The transverse-field Ising model on a closed ladder of 7 rungs with crossed diagonals, at Γ = 3

With Pauli matrices on 14 sites, H = C − Γ Σ Xᵢ and C = Σ J ZᵢZⱼ over 35 bonds:
J = −1 on the path 1–2–…–14, 1–7, 1–8, 1–9, 1–14, 2–8, 2–9, 2–10, 3–9, 3–10, 3–11, 4–10, 4–11, 4–12, 5–11, 5–12, 5–13, 6–12, 6–13, 6–14, 7–13, 7–14, 8–14
Bound the lowest energy E₀.

Bounds are rounded outwards (lower ones down, upper ones up), and the values g(b) are rounded down before they are summed. Errors come from the printed bounds.

C is least, −35, in 2 configurations, such as all up. So −35 − 14×3 = −77 ≤ E₀ ≤ −42, the energy with every X = 1. Give each site half of its bonds' energy, of size at most ½Σ|J|. Xᵢ anticommutes with that, so E₀ ≥ −14×√(3² + 2.5²) ≥ −54.672.

No off-diagonal element is positive, so E₀ ≥ min Hψ/ψ over configurations, for any ψ > 0 (Barta). Take ψ = r^(C/2) with r = 0.8224. If flipping site i raises C by 2bᵢ, then Hψ/ψ = Σ g(bᵢ) with g(b) = −b/2 − 3×0.8224ᵇ, which is at least −3.629 at b = 5, −3.169 at 3, −2.968 at 1, −3.148 at −1, −3.894 at −3, −5.475 at −5. The worst configuration at 9 of the 20 values of C:
C | configurations | down spins of the worst | Hψ/ψ
−35 | 2 | {} | 14g(5) ≥ −50.806
−25 | 28 | {1} | 8g(5) + 5g(3) + g(−5) ≥ −50.352
−19 | 98 | {1,8} | 8g(5) + 4g(1) + 2g(−3) ≥ −48.692
−11 | 224 | {1,2,3,8} | 4g(5) + 2g(3) + 4g(1) + 2g(−1) + 2g(−3) ≥ −46.81
−3 | 1750 | {1,3,8,10} | 4g(5) + 4g(1) + 6g(−3) ≥ −49.752
3 | 2576 | {1,2,4,6,8} | 2g(3) + 4g(1) + 6g(−1) + 2g(−5) ≥ −48.048
7 | 1388 | {1,3,5,8,10} | 3g(3) + 2g(1) + 2g(−1) + 6g(−3) + g(−5) ≥ −50.578
13 | 70 | {1,3,5,8,10,12} | 4g(1) + 10g(−3) ≥ −50.812
15 | 28 | {1,3,5,6,8,10,12} | 6g(−1) + 8g(−3) ≥ −50.04
The other 11 values of C give at least −50.48, so Barta's bound is E₀ ≥ −50.812.

The eigenvector certifies −48.14962 ≤ E₀ ≤ −48.14961. It has mean X ≈ 0.68, and weight ≈ 0.20 on the 2 minima of C. Optimized Barta and Rayleigh bounds, with sizes counted after symmetry, and errors from that upper end relative to the 6.14961 that it gains below −42:
  log ψ ∝ C (1 parameter): −50.802 (43%) and −47.396 (12%)
  a weight per bond (2 parameters): −50.553 (39%) and −47.418 (12%)
  + ZᵢZⱼ at distance 2 (3 parameters): −49.973 (30%) and −47.934 (3.5%)
  + all ZᵢZⱼ (4 parameters): −49.313 (19%) and −48.017 (2.2%)
  + any function of each bᵢ (7 parameters): −48.692 (8.8%) and −48.101 (0.79%)
Minimizing ⟨H⟩ subject only to ⟨O†O⟩ ≥ 0 needs no enumeration. It gives −49.097 (15%; 13 moments) with O spanned by 1 and single Paulis, −49.097 (15%; 29 moments) with bond ZZ too and −48.302 (2.5%; 156 moments, 1 s) with all bond strings.

The two simple lower bounds at other fields, each retuned:
Γ | anticommutation ≥ | r | Barta ≥ | E₀ ≤
0.25 | −35.18 | 0.49 | −35.10 | −35.08
1 | −37.70 | 0.644 | −36.56 | −36.40
10 | −144.31 | 0.9481 | −142.27 | −141.00